Quantum bond vibrations in an acyclic C₁₃H₁₅⁺ skeleton

In a Su–Schrieffer–Heeger model without Coulomb terms, 12 π electrons in all, each of spin ½, move on 13 carbon atoms, bonded along 1–2–3–4–5–6–7–8–9–10–11, 2–13, 3–12. The one-electron matrix h has −t on each of the 12 bonds, and each t is the coordinate of its own untruncated oscillator, with the potential (t − 1)²/κ and the quantum ω. In units of an unstrained bond's hopping, κ = 0.4 and ω = 0.1. Enclose the ground energy E, counted from the free oscillators' zero-point energy.

Bounds are rounded outwards (lower ones down, upper ones up), and both terms of a bond's energy are rounded so as to lower it. The tables' gaps come from the printed numbers.

At t = 1, det(x + h) = x(x⁴ − 4x² + 2)(x⁸ − 8x⁶ + 19x⁴ − 14x² + 1). The occupied Hückel levels are −2.093, −1.848, −1.514, −1.118, −0.765, −0.282, which before rounding give −15.239. A Lewis structure that doubles 2–13, 3–12, 4–5, 6–7, 8–9, 10–11, at t = 1.4, gives E ≤ −6·2.4 = −14.4.

At any geometry the electrons' energy is at least −tr|X| − μ, with X = h − μ, and tr|X| ≤ tr(A + XA⁻¹X)/2 for every matrix A > 0. That is quadratic in the t's, so H lies above a set of softened harmonic oscillators. For μ = 0 and a diagonal A, each atom adds −A/2. A bond gains −ct², with c the mean of 1/A on its two atoms, and its ground energy is −c/(1 − κc) + (ω/2)(√(1 − κc) − 1).
A = 1.8, as in McClelland's bound, gives E ≥ −13·0.9 − 12(0.7143 + 0.006) = −20.3436. Better, take A = 1.3 on the four atoms with one bond, 1.8 on the seven atoms with two bonds and 2.2 on the two atoms with three bonds:
one bond of type 1–2: c = 155/234, 1 − κc = 86/117, energy −0.9012 − 0.0072
three bonds of type 1–3: c = 175/286, 1 − κc = 108/143, energy −0.8102 − 0.0066
six bonds of type 2–2: c = 5/9, 1 − κc = 7/9, energy −0.7143 − 0.006
one bond of type 2–3: c = 50/99, 1 − κc = 79/99, energy −0.633 − 0.0054
one bond of type 3–3: c = 5/11, 1 − κc = 9/11, energy −0.5556 − 0.0048
So E ≥ −(4·1.3 + 7·1.8 + 2·2.2)/2 − 1·0.9084 − 3·0.8168 − 6·0.7203 − 1·0.6384 − 1·0.5604 = −19.9794.

From above, relaxing the bonds to t = 1 + κp, with p the bond order, moves the levels to −2.57, −2.31, −1.91, −1.45, −1.02, −0.45, at an elastic cost of 2.097. From the unrounded levels, that determinant gives E ≤ −17.308, and mixing in states with one phonon and one electron–hole pair gives E ≤ −17.333 (20 ms). The unrounded levels' HOMO–LUMO gap goes from 0.282 to 0.445. The tables give upper minus lower bound relative to the upper bound's gain over Hückel, here 2.094. The choice A = |X|, with μ at the Fermi level, makes the inequality exact at one geometry. At the relaxed one its diagonal is 0.96, 2.05, 1.97, 1.55, 1.64, 1.60, 1.61, 1.63, 1.57, 1.73, 1.21, 1.14, 0.96. The first two rows are worked above, and the last bound is a separate certificate with a full matrix A.
A | E ≥ | gap
a number | −20.3436 | 144%
by number of bonds | −19.9794 | 126%
|X| with every t ≈ 1.25 | no bound: the oscillators are unstable | undefined
|X| at the relaxed geometry | no bound: the oscillators are unstable | undefined
optimized (20 ms) | −17.463 | 6.2%

The optimized A leaves frequencies of 0.40, 0.65, 0.67, 0.69, 0.71, 0.77, 0.83, 0.85, 0.87, 0.88, 0.89, 0.90 times ω. Against the determinant it loses 0.155, 5.8% of that in the potential's minimum and 94.2% in zero-point energy, while the phonon admixture gains 0.025. Uncertified:
bonds | Hückel p | relaxed t | mean t in the lower bound
1–2, 2–13 | 0.66 | 1.27 | 1.27
2–3 | 0.35 | 1.12 | 1.13
3–4 | 0.47 | 1.17 | 1.17
3–12 | 0.81 | 1.34 | 1.33
4–5 | 0.76 | 1.32 | 1.31
5–6, 7–8 | 0.54 | 1.19 | 1.20
6–7 | 0.73 | 1.31 | 1.30
8–9 | 0.75 | 1.32 | 1.31
9–10 | 0.50 | 1.18 | 1.18
10–11 | 0.86 | 1.36 | 1.35

one change | range of relaxed t | E ≥, relaxed A | E ≥, optimized A | E ≤ | gap
ω = 0.03 | as above | unstable | −17.357 | −17.315 | 2.0%
ω = 0.3 | as above | unstable | −17.734 | −17.376 | 17%
ω = 0.5 | as above | unstable | −17.981 | −17.412 | 26%
ω = 1 | as above | unstable | −18.539 | −17.483 | 47%
κ = 0.1 | 1.03 to 1.09 | −15.797 | −15.796 | −15.758 | 7.3%
κ = 0.2 | 1.07 to 1.18 | −16.354 | −16.351 | −16.280 | 6.8%
κ = 0.3 | 1.10 to 1.27 | −16.914 | −16.907 | −16.805 | 6.5%
κ = 1.2 | 1.31 to 2.13 | unstable | −21.993 | −21.660 | 5.2%
κ = 1.5 | 1.36 to 2.43 | unstable | −23.738 | −23.329 | 5.1%